A lower bound from overlapping impurity models for a 12-site piece of the square lattice in the Hubbard model

The sites, with one orbital each, lie on a square grid:

         1   2
 3   4   5   6
         7   8   9  10
        11  12

The 14 nearest-neighbour bonds are 1–2, 3–4–5–6, 7–8–9–10, 11–12, 1–5, 2–6, 5–7, 6–8, 7–11 and 8–12. The Hamiltonian is H = −t Σ hᵢⱼ + U Σ nᵢ↑nᵢ↓, where hᵢⱼ = Σσ (c†ᵢσ cⱼσ + h.c.) hops along a bond. Here t = 1 and U = 4, so energies are in units of t.

We bound E₀, the lowest energy of this finite lattice model with 10 electrons, by writing H as small impurity models plus free electrons.

Bounds are rounded outwards (lower ones down, upper ones up). Gaps and their percentages come from the printed numbers.

The one-electron levels are ±2.779, ±1.802, ±1.247, ±1.080, ±0.445 and ±0.333, so 10 free electrons close a shell below a gap of 0.112. The best determinant found, which breaks spin symmetry with |n↑ − n↓| up to 0.84, gives −7.814 and a Lanczos vector of spin 0 over 627,264 determinants gives E₀ ≤ −9.344. The difference, 1.530, serves as the correlation energy.

Let P be the spin-summed density matrix of free electrons at a temperature τ. For τ = 1, the best of seven tried for single sites, the chemical potential is −0.49 and the occupations, each rounded from its full value, are 1.82, 1.57, 1.36, 1.29, 0.98, 0.92, 0.61, 0.56, 0.34, 0.30, 0.18 and 0.07. In P, site i is tied to just one other orbital, its bath fᵢ ∝ Σ Pᵢⱼcⱼ over j ≠ i. Since 4n↑n↓ = 2(n − 1)² + 2(n − 1), we take from H, for each site, the two-orbital piece 2(nᵢ − 1)² − vΣσ(c†ᵢσfᵢσ + h.c.) + a(nᵢ − 1) + b(Σσ f†ᵢσfᵢσ − 1), with fᵢ normalized. What remains has no interaction, and the lowest energies of all the parts add up to a lower bound, although the fᵢ overlap. A piece's lowest energy is taken over all electron numbers. Below, fᵢ is row i of 100P, rounded and without its smallest entries, for the first of the equivalent sites; v, a and b are tuned; and the slack is the piece's mean in the symmetry-averaged trial state less its bound.

sites | fᵢ ∝ | v | a | b | energy ≥ | slack
1, 12 | 38c₂ + 34c₅ + 6c₆ − 5c₈ − 2c₃ + 2c₄ + 2c₇ | 0.46 | 1.4 | 0.24 | −0.4464 | 0.173
2, 11 | 38c₁ + 36c₆ + 5c₅ − 5c₇ − 4c₄ + 2c₈ − 2c₉ | 0.53 | 1.37 | 0.27 | −0.5435 | 0.141
3, 10 | 42c₄ + 3c₅ − 2c₁ − 2c₆ − 2c₇ | 0.47 | 1.43 | 0.25 | −0.4651 | 0.088
4, 9 | 42c₃ + 36c₅ − 4c₂ − 3c₈ + 2c₁ + 2c₆ + 2c₇ − 2c₁₁ | 0.61 | 1.23 | 0.24 | −0.6521 | 0.133
5, 8 | 36c₄ + 34c₁ + 33c₇ + 31c₆ + 5c₂ − 5c₁₂ + 3c₃ + 3c₈ − 3c₉ + 2c₁₁ | 0.77 | 1.34 | 0.46 | −0.9006 | 0.170
6, 7 | 36c₂ + 33c₈ + 31c₅ + 6c₁ − 5c₁₁ + 4c₇ − 2c₃ + 2c₄ + 2c₉ − 2c₁₀ + 2c₁₂ | 0.55 | 1.37 | 0.31 | −0.5680 | 0.199

The 12 pieces add up to at least −7.1514. H's one-body matrix less theirs has eigenvalues e = −3.033, −2.195, −1.760, −1.639, −1.543, −1.538 (twice), −1.534, −1.523, −1.506, −1.279 and −0.733, and the remainder is Σ e(n − 1) over those orbitals, plus (U/2)(10 − 12) = −4. With 10 electrons Σ e(n − 1) is at least −0.519, so E₀ ≥ −4 − 0.519 − 7.1514 = −11.6704. The 12 pieces' slacks add up to 1.808, which is 78% of the 2.3264 between this and the upper bound. The pieces take so much hopping that the gap at the Fermi level shrinks from 0.112 to almost nothing in the remainder.

With P unrounded, τ sets how far the baths reach. A piece can also be a bond with its baths (orthogonalized to it and each other), any one-body terms and tuned shares of U. Each bound is found and verified in about 0.2 s for sites and 0.8 s for bonds, and gaps are shares of the correlation energy.

τ | neighbours' share of Σ Pᵢⱼ², i ≠ j | E₀ ≥ from 12 sites | gap | E₀ ≥ from 14 bonds | gap
0.1 | 85% | −12.182 | 185% | −10.753 | 92%
0.2 | 87% | −11.975 | 172% | −10.670 | 87%
0.3 | 89% | −11.857 | 164% | −10.573 | 80%
0.5 | 93% | −11.692 | 153% | −10.409 | 70%
0.7 | 96% | −11.621 | 149% | −10.334 | 65%
1 | 98% | −11.617 | 149% | −10.292 | 62%
2 | 99% | −11.750 | 157% | −10.377 | 68%

At τ = 1, the 24 connected triples with their baths (up to six orbitals, 49 s) give E₀ ≥ −9.877, a gap of 35%. Without baths, the bounds and gaps are −14.707 (351%) for sites, −12.712 (220%) for bonds, −11.547 (144%) for triples and −10.553 (79%) for connected sets of four. At best, −9.877 ≤ E₀ ≤ −9.344. At other U, the best of those temperatures give:

U | best determinant | E₀ ≤ | τ | E₀ ≥ from sites | gap | τ | E₀ ≥ from bonds | gap
0.5 | −13.650 | −13.709 | 0.1 | −14.070 | 612% | 0.1 | −13.843 | 227%
1 | −12.628 | −12.825 | 0.2 | −13.538 | 362% | 0.3 | −13.155 | 168%
2 | −10.696 | −11.356 | 0.5 | −12.686 | 202% | 0.7 | −11.972 | 93%
8 | −5.555 | −7.369 | 2 | −10.625 | 179% | 1 | −8.691 | 73%